Exactly solvable pieces for the SU(3) Heisenberg model on the anisotropic triangular lattice, J = (1/2, 1)

SU(3) spins, each with three colours, sit on the infinite anisotropic triangular lattice. Its 2D cell has one site (A), and A(0,1) is A shifted by (0,1) cells. Each cell's three bonds form two symmetry classes:
class 1, J₁ = 1/2: A–A(0,1), A–A(1,−1) (making a connected net)
class 2, J₂ = 1: A–A(1,0) (making chains)
H = Σ J Pᵢⱼ counts each bond once, and Pᵢⱼ swaps two sites' colours. Bound the ground-state energy per site, e.

Decimal bounds are rounded outwards (lower ones down, upper ones up). Gaps and percentages come from the printed numbers.

Let pₖ be the mean of ⟨P⟩ over class k. The classes have 2 and 1 bonds per site, so e = p₁ + p₂. An operator inequality on a small piece, averaged over its symmetry copies, constrains p₁ and p₂ in any state. Minimizing e under such constraints gives a lower bound. A piece's sites are numbered as listed. The sum C of all swaps within a set equals Σ (column − row) over the boxes of its Young diagram, which has at most three rows, and subsets' diagrams combine by the Littlewood–Richardson rule. Diagrams are given by row lengths, in the order of the C terms.

Single bonds allow −1 ≤ p₁, p₂ ≤ 1, so e ≥ −2, with the optimum p = (−1, −1).

Stars.
(a) On the four-arm star {A, A(1,0), A(−1,0), A(0,1), A(0,−1)}, P₁₂+P₁₃+P₁₄+P₁₅ = C(1…5) − C(2…5) has minimum −2, at [2,2,1] [2,2] (C = −2, 0) and [3,1,1] [3,1] (C = 0, 2), and next −1, at [4,1] [4] (C = 5, 6). Its bonds 1–4, 1–5 (class 1) and 1–2, 1–3 (class 2) give 2p₁ + 2p₂ ≥ −2, which the last optimum's −4 violates.
By (a), e = (1/2)(2p₁ + 2p₂) ≥ −1, now at p = (0, −1).

Simplices gain nothing, as p = (0, −1) still satisfies the one inequality kept for these pieces: 2p₁ + p₂ ≥ −3, from equal weights on the triangle {A, A(1,0), A(0,1)}.

Complete multipartite pieces.
(b) On the square {A, A(0,1), A(1,0), A(−1,1)} (opposite corners first), P₁₃+P₁₄+P₂₃+P₂₄ = C(1…4) − C(3,4) − C(1,2) has minimum −2, at [2,1,1] [2] [1,1] (C = −2, 1, −1) and [2,2] [2] [2] (C = 0, 1, 1), up to swapping like groups of sites, and next 0, for example at [2,1,1] [1,1] [1,1] (C = −2, −1, −1). Its bonds 1–4, 2–3 (class 1) and 1–3, 2–4 (class 2) give 2p₁ + 2p₂ ≥ −2, which the last optimum's −2 just meets.
They gain nothing, as p = (0, −1) still satisfies both inequalities kept for these pieces. The other is 4p₁ ≥ −2, from equal weights on the square {A, A(1,0), A(0,1), A(1,−1)} (opposite corners first).

Pieces with weighted inner bonds.
(c) On the braced square {A, A(0,1), A(1,0), A(−1,1)}, 3(P₂₃+P₂₄) + P₁₂+P₁₃+P₁₄ = C(1…4) + 2C(2…4) − 3C(3,4) has minimum −5, at [2,1,1] [1³] [1,1] (C = −2, −3, −1) and [2,1,1] [2,1] [2] (C = −2, 0, 1), and next −3, at [2,2] [2,1] [2] (C = 0, 0, 1). Its bonds 1–2, 1–4, 2–3 (class 1) and 1–3, 2–4 (class 2), counted with their weights, give 5p₁ + 4p₂ ≥ −5, which the last optimum's −4 satisfies.
They gain nothing, as p = (0, −1) still satisfies all 24 inequalities kept for these pieces. The others aren't listed here.

Trial states give upper bounds.
A group of n sites, antisymmetrized in n colours, has P = −1 inside. Between groups of n and m sites with s colours in common, ⟨P⟩ = s/(nm).
Colour {A, A(1,0)} with 1,2 and {A(0,1)} with 3, and repeat by (1,1) and (1,−2). Then p₁ = (4 × 0 + 2 × 1/2)/6 = 1/6 and p₂ = (−1 + 2 × 0)/3 = −1/3, so e ≤ −1/6 < −0.1666.
Colour {A, A(1,0), A(−1,0)} with 1,2,3, and repeat by (1,1) and (1,−2). Then p₁ = 1/3 and p₂ = (2 × (−1) + 1/3)/3 = −5/9, so e ≤ −2/9 < −0.2222.
Random colours have e = 2/3, and the second state gains 8/9 on that.

Each row keeps the pieces above it, except in the last column. Gaps run from the exact fractions above to the −2/9 of the second state, relative to that gain.
pieces added | inequalities kept for these pieces (the strongest for each left side) | e ≥ | gap | e ≥ from these and single bonds
single bonds | 4 | −2.0000 | 200% | −2.0000
stars | 6 | −1.0000 | 88% | −1.0000
simplices | 1 | −1.0000 | 88% | −2.0000
complete multipartite pieces | 2 | −1.0000 | 88% | −1.0000
pieces with weighted inner bonds | 24 | −1.0000 | 88% | −1.2000
The last column also rests on:
  for complete multipartite pieces, e = (1/2)(2p₁ + 2p₂) ≥ −1
  for pieces with weighted inner bonds, e = (1/5)p₂ + (1/5)(5p₁ + 4p₂) ≥ −1/5 − 1 = −6/5
Of the inequalities kept in all rows together, 28 aren't printed above, as no bound in the table needs them.

So −1.0000 ≤ e ≤ −0.2222. With e ≤ −2/9, single bonds and the lettered inequalities force p₁ ≤ 0.778; p₂ ≤ 0.778.

Varying J₁ alone also uses:
  4p₁ ≥ −2, from equal weights on the four-arm star {A, A(0,1), A(0,−1), A(1,−1), A(−1,1)}
  4p₁ + 2p₂ ≥ −2, from equal weights on the six-arm star {A, A(1,0), A(−1,0), A(0,1), A(0,−1), A(1,−1), A(−1,1)}
The bound is then a broken line:
J₁ | optimal p | e ≥
0 to 1 | (0, −1) | −1
1 to 2 | (−1/2, 0) | −J₁